Weighted clusters for the SU(3) Heisenberg model on an eight-coordinated trigonal net, J = (0.5, 1, 0.8)

SU(3) spins, each with three colours, sit on an infinite eight-coordinated trigonal net. Its 3D cell has three sites (A1 to A3), and A1(0,0,1) is A1 shifted by (0,0,1) cells. Each cell's twelve bonds form three symmetry classes:
class 1, J₁ = 0.5: A1–A1(0,0,1), A2–A2(0,0,1), A3–A3(0,0,1) (making chains)
class 2, J₂ = 1: A1–A2(1,1,0), A1–A3, A2–A3(−1,−1,0) (making triangles)
class 3, J₃ = 0.8: A1–A2, A1–A2(1,0,−1), A1–A3(1,0,1), A1–A3(0,−1,−1), A2–A3, A2–A3(0,−1,1) (making separate nets)
H = Σ J Pᵢⱼ counts each bond once. Pᵢⱼ swaps two sites' colours. Bound the ground-state energy per site, e.

Bounds are rounded outwards (lower ones down, upper ones up). Unless stated otherwise, gaps and percentages come from the printed numbers.

Let p₁, p₂, p₃ be the means of ⟨P⟩ over each class. Then e = 0.5 p₁ + p₂ + 1.6 p₃. The contents of Young diagrams with at most three rows show 2p₁ + 2p₂ ≥ −2 on a four-arm star (A1, A3, A1(0,0,1), A1(0,0,−1), A2(1,1,0)), 2p₂ + 4p₃ ≥ −2 on a six-arm star (A1, A2, A3, A2(1,1,0), A2(1,0,−1), A3(1,0,1), A3(0,−1,−1)) and 2p₁ + 2p₂ + 4p₃ ≥ −2 on an eight-arm star. Multiplying by 0.1, 0.25 and 0.15 and summing gives e ≥ −1.0000.

Any state bounds e from above. These repeat a unit along the given cell vectors, perhaps with commuting or disjoint gates on top, so that interval arithmetic can evaluate them on the infinite lattice.
optimized unit | repeated by | e ≤
six unentangled spins | (1,0,1) (0,1,1) (0,0,2) | 10⁻⁶
two 6-site clusters | (1,1,2) (1,0,−1) (0,1,−1) | −0.3223
two 6-site clusters joined by four 3-site gates | (1,1,2) (1,0,−1) (0,1,−1) | −0.3822

For Anderson's cluster bound, spread one cell's total couplings, 1.5 for p₁, 3 for p₂ and 4.8 for p₃, over the matching terms in a cluster, to make an operator W. Averaged over its symmetry copies, ⟨W⟩ = 3e in the ground state, so e ≥ λ/3 for its lowest eigenvalue λ. The weights can be tuned, and other terms added with weights that cancel over equivalent places, since neither changes that average. These are five of 38 clusters tried with tuned weights, each the best trade-off of bound and simplicity in its size range, except IV, picked as a weaker contrast:
I, A1 with five of its eight neighbours: A1, A1(0,0,−1), A3, A2(1,1,0), A2, A3(1,0,1)
II, A1 with seven of its eight neighbours: A1, A1(0,0,−1), A3, A2(1,1,0), A2, A3(1,0,1), A2(1,0,−1), A3(0,−1,−1)
III, A1 with its eight neighbours: A1, A1(0,0,−1), A1(0,0,1), A3, A2(1,1,0), A2, A3(1,0,1), A2(1,0,−1), A3(0,−1,−1)
IV, a class-2 triangle with six of its 15 neighbours: A1, A3, A2(1,1,0), A1(0,0,1), A3(0,0,1), A2(1,1,1), A2, A1(0,1,1), A3(1,0,1)
V, A1 with its eight neighbours and two further sites: A1, A1(0,0,−1), A1(0,0,1), A3, A2(1,1,0), A2, A3(1,0,1), A2(1,0,−1), A3(0,−1,−1), A3(0,0,−1), A2(1,1,−1)

The table has certified lower bounds on e, with the number of free weights in brackets. The gap is from a row's best bound to the best trial state's energy, relative to 1.4155, that state's depth below the infinite-temperature energy 31/30.
cluster | sites | bonds by class | equal weights | tuned weights | added pair terms | added three-site terms | gap | seconds
I | 6 | 1+3+4 | −1.4767 | −1.3491 (2) | none free | −1.3458 (3) | 68% | 0.2
II | 8 | 1+4+6 | −1.3271 | −0.9136 (4) | none free | −0.9039 (6) | 37% | 0.5
III | 9 | 2+4+6 | −1.2312 | −0.8630 (5) | −0.8603 (8) | −0.8494 (10) | 33% | 1
IV | 9 | 3+6+6 | −1.6926 | −1.3110 (1) | none free | −1.3089 (2) | 65% | 0.5
V | 11 | 4+7+6 | −1.4442 | −0.8599 (8) | −0.8502 (14) | not run | 33% | 13
On III, tuned weights close 43% of the gap from −1.2312, added pair terms 0.32% and added three-site terms 1.3%. The 8 sites of II beat the 9 of IV by 0.405.

Number the sites of III from 1 to 9. Each row's terms share its weight evenly.
for | terms | equal weight | mean in a ground state of that W | tuned weight
p₁ | 1–2 | 0.75 | −0.155 | 0.75
p₁ | 1–3 | 0.75 | −0.155 | 0.75
p₂ | 1–4, 1–5 | 1.5 | −0.259 | 2.91
p₂ | 4–5 | 0.75 | 0.036 | 0.026
p₂ | 8–9 | 0.75 | −1.000 | 0.064
p₃ | 1–6, 1–7 | 1.6 | −0.285 | 2.389
p₃ | 1–8, 1–9 | 1.6 | −0.300 | 2.34
p₃ | 4–6, 5–7 | 1.6 | −0.883 | 0.071
Equal weights let p₂ be −1.000 on 8–9 but 0.036 on the equivalent 4–5. Tuning gives these two terms the weights 0.064 and 0.026, and both means become −0.511 in a mixture of the tuned W's lowest states. For the Young diagrams [7,1,1], [6,2,1], [5,3,1], [4,4,1], [5,2,2], W's lowest levels are −2.5896, −2.5888, −2.5884, −2.5553, −1.9702, and no other sector goes below the least of them. With these rounded weights, interval Cholesky factorization proves W ≥ −2.5896, so e ≥ −0.8632. The table's −0.8630 comes from a separate certificate, with the weights tuned to seven decimals.

That optimum still tells apart operators that the lattice makes equivalent. Added terms equalize the sets (a) and (b) in turn, each the best of up to four tried, using two of the three further free weights.
set | added terms | mean just before its turn | weight
(a) | P on 2–8, 2–9 | 0.620 | −0.036
(a) | P on 3–6, 3–7 | 0.785 | 0.036
(b) | P on 2–6, 2–7 | 0.733 | 0.036
(b) | P on 3–8, 3–9 | 0.622 | −0.036
The eight earlier weights are now 0.75, 0.75, 2.91, 0.009, 0.081, 2.391, 2.382, 0.027. With this rounding, W ≥ −2.5812, so e ≥ −0.8604, a gain of 0.0028. With unrounded weights, the two steps bring 73% and 27% of the gain. The table's −0.8603 comes from a separate certificate, with all eight free weights tuned to seven decimals.

The best lower bound is the table's entry for III with added three-site terms, whose certificate isn't printed. So −0.8494 ≤ e ≤ −0.3822, which is 0.3822 to 0.8494 below the unentangled state's 0.
uncertified mean | optimum of cluster III | best trial state | difference × coefficient in e
p₁ | −0.0305 | 0.1614 | 0.0960
p₂ | −0.4637 | −0.5026 | −0.0389
p₃ | −0.2315 | 0.0247 | 0.4099
The last column adds up to 0.4670, which differs from cluster III's gap of 0.4672 owing to rounding.

Retuning cluster III, without added terms, at other values of J₃ gives these bounds, beside its uncertified means:
J₃ | e ≥ | p₁ | p₂ | p₃
0.2 | −0.8213 | −0.05 | −0.87 | 0.18
0.4 | −0.7784 | −0.07 | −0.77 | 0.03
0.6 | −0.7964 | −0.06 | −0.63 | −0.11
1 | −0.9602 | −0.01 | −0.35 | −0.30
1.2 | −1.0970 | 0.01 | −0.21 | −0.37
1.6 | −1.4198 | 0.05 | −0.08 | −0.43
Used as a trial state at another J₃, the original ground state has energy e + (2p₃)(J₃ − 0.8), which can't be below that row's bound. Since e ≤ −0.3822, J₃ = 1.6 gives p₃ ≥ (−1.4198 + 0.3822)/1.6 ≥ −0.649 and J₃ = 0.2 gives p₃ ≤ (−0.8213 + 0.3822)/(−1.2) ≤ 0.366.